Cutting planes from counting electrons and coupling spins: 8 electrons in 6 orbitals of the molecule NC1=NC1

The molecule C₂H₄N₂ (SMILES NC1=NC1, with its heavy atoms numbered from the left). Bond lengths in Å: C2–N3 1.26; C2–C4 1.45. We keep 8 electrons in 6 localized RHF/6-31G* orbitals, and freeze the other 22. Filled in the mean field: 1 = σ(C2–C4), 2 = sp(N3), 3 = p(N1), 4 = π(C2–N3). Empty: 5 = π*(C2–N3), 6 = σ*(C2–C4).

H = Σ h_pq E_pq + ½ Σ (pq|rs)(E_pq E_rs − δ_qr E_ps), where E_pq = a_p†a_q + b_p†b_q, and a and b annihilate up and down electrons. Our bounds are for this finite model, defined by these rounded integrals, with h_pq = h_qp, (pq|rs) = (qp|rs) = (rs|pq) and all others zero. Repulsion integrals under 4 were replaced by their mean field. All energies are in millihartree.
h11 = −3294, h22 = −3276, h33 = −2577, h44 = −3189, h55 = −2823, h66 = −2405, h12 = 90, h13 = 1, h16 = −232, h26 = 3, h34 = −61, h35 = −187, h45 = 70, h56 = −2
(11|11) = 682, (11|22) = 286, (11|33) = 285, (11|44) = 386, (11|55) = 431, (11|66) = 623, (22|22) = 756, (22|33) = 200, (22|44) = 503, (22|55) = 420, (22|66) = 295, (33|33) = 613, (33|44) = 258, (33|55) = 358, (33|66) = 288, (44|44) = 529, (44|55) = 477, (44|66) = 391, (55|55) = 516, (55|66) = 438, (66|66) = 623
(12|12) = 4, (14|14) = 14, (15|15) = 22, (16|16) = 149, (24|24) = 51, (25|25) = 39, (34|34) = 10, (35|35) = 58, (45|45) = 128, (46|46) = 9, (56|56) = 22
(11|12) = −24, (11|16) = 16, (11|26) = −9, (11|34) = 21, (11|35) = 47, (11|45) = 73, (22|12) = 7, (22|16) = 10, (22|26) = 15, (22|34) = −35, (22|35) = 58, (22|45) = −153, (33|16) = 58, (33|34) = 13, (33|35) = −99, (33|45) = 61, (44|12) = −10, (44|16) = 44, (44|34) = −11, (44|35) = 63, (44|45) = −56, (55|12) = −10, (55|16) = 89, (55|34) = 12, (55|35) = 45, (55|45) = 28, (66|12) = −21, (66|16) = 10, (66|26) = −8, (66|34) = 20, (66|35) = 47, (66|45) = 70
(12|45) = −7, (13|14) = 4, (13|15) = 6, (13|56) = 5, (14|15) = 16, (14|25) = −6, (14|36) = 4, (14|46) = 9, (14|56) = 15, (15|25) = −4, (15|36) = 5, (15|46) = 12, (15|56) = 20, (16|26) = −5, (16|34) = 14, (16|35) = 11, (16|45) = 48, (23|24) = −10, (23|25) = 9, (24|25) = −43, (25|56) = −4, (26|45) = −7, (34|35) = 4, (34|45) = 33, (36|56) = 5, (46|56) = 13

How far can a lower bound on the energy E of the lowest singlet be raised by linear inequalities that can be derived by hand, with no new matrix conditions? The variational 2-RDM (two-electron reduced density matrix) lower bound, or bootstrap, is a semidefinite program. Its unknowns are the one- and two-body moments (expectation values), and it minimizes ⟨H⟩ under conditions that the true state meets. The moments that it finds, the minimizer, need not be those of any state. They can be taken real, and averaged over spin rotations. We start with the sum rules ⟨N⟩ = 8, ⟨E_pq N⟩ = 8⟨E_pq⟩ and ⟨S²⟩ = 0, and with ⟨O†O⟩ ≥ 0 for every O that removes two electrons (the P condition), adds two (Q) or moves one (G). At each step we try several further conditions, and keep the cheapest that gains at least three quarters as much as the best.

For orbital 1, say, n1 = E11, m1 = 2 − n1, S1 is its spin, and z1, s1 and d1 project on zero, single and double occupation. A configuration lists the number of electrons in each orbital. The upper bound comes from a trial state, here the lowest singlet eigenvector, at −14616.552. Its main configurations, with their weights rounded down, are 222200 96.6%, 222020 2.0%, 022202 0.61%, 122111 0.24%, 222110 0.16%, 220220 0.15%. Numbers are computed in floating point unless they are called proved. Proved bounds are rounded outwards. Unproved energies and gains can be off by 1 in their last digit, as we round them so that they add up. Working uses the printed numbers, an expectation value given without working uses the unrounded moments, and a 0 may be a small number rounded.

Step 1. P, Q and G give −14617.966, which leaves a gap of 1.414. We show a few of the moments, rounded, in units of 10⁻⁴. We mostly pick ones that differ a lot from the trial state's, or that a test below depends on.
moment | meaning | trial state | minimizer
z1 | σ(C2–C4) empty | 65 | 76
m1n5 | holes in σ(C2–C4) times electrons in π*(C2–N3) | 41 | 88
n5n6 | electrons in π*(C2–N3) times electrons in σ*(C2–C4) | 36 | 90
S1·S5 | spin correlation of σ(C2–C4) and π*(C2–N3) | 6 | 9
S1·S6 | spin correlation of σ(C2–C4) and σ*(C2–C4) | −14 | −13
E54² | a pair from π(C2–N3) to π*(C2–N3) | −2815 | −2894
E61² | a pair from σ(C2–C4) to σ*(C2–C4) | −1590 | −1680
Against the trial state, the minimizer changes the terms of H that move no electrons by +1.91. Among the others, it saves most on moving a pair from σ(C2–C4) to σ*(C2–C4) (−1.35), then a pair from π(C2–N3) to π*(C2–N3) (−1.02), then a pair from σ(C2–C4) to π*(C2–N3) (−0.45).
With K = n5 + n6 electrons excited, ⟨K(K − 1)⟩/⟨K⟩ would be 1 for double excitations alone. It is 1.00 in the trial state and 1.18 in the minimizer, whose excitations come in larger bunches.

To find the numbered tests, we scan thousands of simple inequalities at the minimizer, and pick a few that it breaks, favouring short ones with a large estimated gain.

(1) W = S1·S6 − S1·S5 vanishes unless σ(C2–C4) has an unpaired electron. If only orbital 6 has one too, W ≥ −¾, and if only 5 has, W ≥ −¼. If both have, W is 0 in the quartet and ±½√3 in the doublets. So, rounding down, W ≥ −⅞ s1.
⟨⅞ s1 + S1·S6 − S1·S5⟩ = ⅞(15) + (−13) − 9 ≈ −8.9, which is impossible. The trial state gives 3.2. Mixing in 8.9/12.1 ≈ 74% of the trial state would repair it, so alone it can close at most that much of the gap.

(2) The spin of σ(C2–C4) can't pair fully with π(C2–N3) and σ*(C2–C4) at once. They have spin j ≤ 1, and its product with a spin ½ is at least −(j + 1)/2. So S1·(S4 + S6) ≥ −s1.
⟨s1 + S1·S4 + S1·S6⟩ = 15 + (−8) + (−13) = −6, which is impossible. The trial state gives 1.

(3) The spin of π*(C2–N3) can couple to σ(C2–C4) only while that holds one electron, and S1·S5 is −¾ in a singlet and ¼ in a triplet. So S1·S5 ≤ ¼ s1.
⟨¼ s1 − S1·S5⟩ = ¼(15) − 9 = −5.25, which is impossible. The trial state gives 0.4.

A condition's cost is its number of Lagrange multipliers: one for an equation or inequality, and r(r + 1)/2 for each spin block with r rows, which makes 2034 for P, Q and G. Its gain is the rise in the bound when we add it and solve again.
condition | cost | gain
(1) alone | 1 | 0.112
(2) alone | 1 | 0.113
(3) alone | 1 | 0.094
(1), (2) and (3) | 3 | 0.129
(3) for every choice of orbitals | 30 | 0.108
(2) for every choice of orbitals | 60 | 0.116
(1) for every choice of orbitals | 120 | 0.140
We keep (2) alone, and the gap falls to 1.301.

Step 2. The unit is now 10⁻⁵.
moment | meaning | trial state | minimizer
z1 | σ(C2–C4) empty | 651 | 729
m1n5 | holes in σ(C2–C4) times electrons in π*(C2–N3) | 408 | 855
n5n6 | electrons in π*(C2–N3) times electrons in σ*(C2–C4) | 357 | 872
S1·S2 | spin correlation of σ(C2–C4) and sp(N3) | −1 | −14
E61² | a pair from σ(C2–C4) to σ*(C2–C4) | −15897 | −16683
⟨K(K − 1)⟩/⟨K⟩ is 1.18, against 1.00 in the trial state.

(4) W = 8 S1·S6 + 5 S1·S4 vanishes unless σ(C2–C4) has an unpaired electron. If only orbital 6 has one too, W ≥ −6, and if only 4 has, W ≥ −15/4. If both have, W is 13/4 in the quartet and −27/4 or ¼ in the doublets. So W ≥ −(27/4) s1.
⟨(27/4) s1 + 8 S1·S6 + 5 S1·S4⟩ = (27/4)(206) + 8(−141) + 5(−65) = −62.5, which is impossible. The trial state gives 104. So alone it can close at most 62.5/166.5 ≈ 38% of the gap.

(5) An odd number of electrons in σ(C2–C4) leaves a net spin. With Y = m1 − 1 and T = S1 + 2 S2, Y + 2Tz is odd, so its square is at least 1, and averaging over rotations gives 3Y² + 4T² ≥ 3.
⟨Y²⟩ = ⟨1 − m1 + 2 z1⟩ = 100000 − 1665 + 2(729) = 99793
⟨T²⟩ = ⟨¾ s1 + 3 s2 + 4 S1·S2⟩ = ¾(206) + 3(6) + 4(−14) = 116.5
⟨3Y² + 4T² − 3⟩ = 3(99793) + 4(116.5) − 300000 = −155, which is impossible. The trial state gives 50. So alone it can close at most 155/205 ≈ 76% of the gap.

condition | cost | gain
(4) alone | 1 | 0.012
(5) alone | 1 | 0.002
(1) alone | 1 | 0.015
(5) for every choice of orbitals | 30 | 0.002
(4) for every choice of orbitals | 120 | 0.040
(1) for every choice of orbitals | 120 | 0.035
The last addition has cut the gain of (1) from 0.112 to 0.015. We keep (4) for every choice of orbitals, and the gap falls to 1.261.

Step 3.
moment | meaning | trial state | minimizer
z1 | σ(C2–C4) empty | 651 | 731
m1m4 | holes in σ(C2–C4) times holes in π(C2–N3) | 334 | 769
m1n6 | holes in σ(C2–C4) times electrons in σ*(C2–C4) | 2822 | 3148
n5n6 | electrons in π*(C2–N3) times electrons in σ*(C2–C4) | 357 | 831
E61² | a pair from σ(C2–C4) to σ*(C2–C4) | −15897 | −16706
⟨K(K − 1)⟩/⟨K⟩ is 1.17, against 1.00 in the trial state.

(6) X = n6 − m1, the electrons in σ(C2–C4) and σ*(C2–C4) less 2, takes integer values, so X² ≥ X.
⟨X⟩ = ⟨n6 − m1⟩ = 1684 − 1665 = 19
⟨X²⟩ = ⟨m1 + n6 + 2 z1 + 2 d6 − 2 m1n6⟩ = 1665 + 1684 + 2(731) + 2(744) − 2(3148) = 3
⟨½X(X − 1)⟩ = ½(3) − ½(19) = −8, which is impossible. The trial state gives 42. So alone it can close at most 8/50 ≈ 16% of the gap.

(7) An odd number of electrons in σ(C2–C4), π(C2–N3) and σ*(C2–C4) leaves a net spin. With Y = m1 − m4 − n6 + 1 and T = S1 + S4 + S6, Y + 2Tz is odd, so 3Y² + 4T² ≥ 3.
⟨Y²⟩ = ⟨1 + 3 m1 − m4 − n6 + 2 z1 + 2 z4 + 2 d6 − 2 m1m4 − 2 m1n6 + 2 m4n6⟩ = 100000 + 3(1665) − 4704 − 1684 + 2(731) + 2(2157) + 2(744) − 2(769) − 2(3148) + 2(749) = 99535
⟨T²⟩ = ⟨¾ s1 + ¾ s4 + ¾ s6 + 2 S1·S4 + 2 S1·S6 + 2 S4·S6⟩ = ¾(203) + ¾(391) + ¾(196) + 2(−64) + 2(−131) + 2(31) = 264.5
⟨3Y² + 4T² − 3⟩ = 3(99535) + 4(264.5) − 300000 = −337, which is impossible. The trial state gives 414. So alone it can close at most 337/751 ≈ 45% of the gap.

condition | cost | gain
(6) alone | 1 | 0.003
(7) alone | 1 | 0.014
(1) alone | 1 | 0.006
(6) for every choice of orbitals | 15 | 0.003
(7) for every choice of orbitals | 60 | 0.021
(1) for every choice of orbitals | 120 | 0.006
We keep (7) for every choice of orbitals, and the gap falls to 1.240.

One more scan finds no promising inequality that differs much from the earlier tests, so we stop.

Erdahl's T1 condition is ⟨O†O + OO†⟩ ≥ 0 for any sum O of products of three annihilators. The three-body terms cancel. T2 is like T1, but for products of a creator followed by two annihilators. T2′ extends T2 by letting each of its two squares add its own single annihilators, on any of the same orbitals, to O.
These three additions cost 181, and close 12% of the gap. Leaving out each addition in turn would lose 0.000, 0.055 and 0.021. So (2) could now be dropped. For comparison, P, Q and G would leave 0.256 with all of T1 at a cost of 2695, or 0.011 with all of T2′ at a cost of 30201. On top of all of T2′, our inequalities would add next to nothing.

For the conditions that we kept, the Lagrange multipliers write H as a constant plus terms with nonnegative expectation values (a sum-of-squares certificate, too long to print). Rounding them and the trial state, checking in exact arithmetic and rounding the result outwards proves −14617.793 ≤ E ≤ −14616.552.
Evaluating the certificate in the trial state shows where the remaining gap is, rounded so as to add up: 0.035 in P, 0.321 in Q, 0.719 in G, 0.065 in (4) for every choice of orbitals and 0.100 in (7) for every choice of orbitals. The other condition has under 0.001.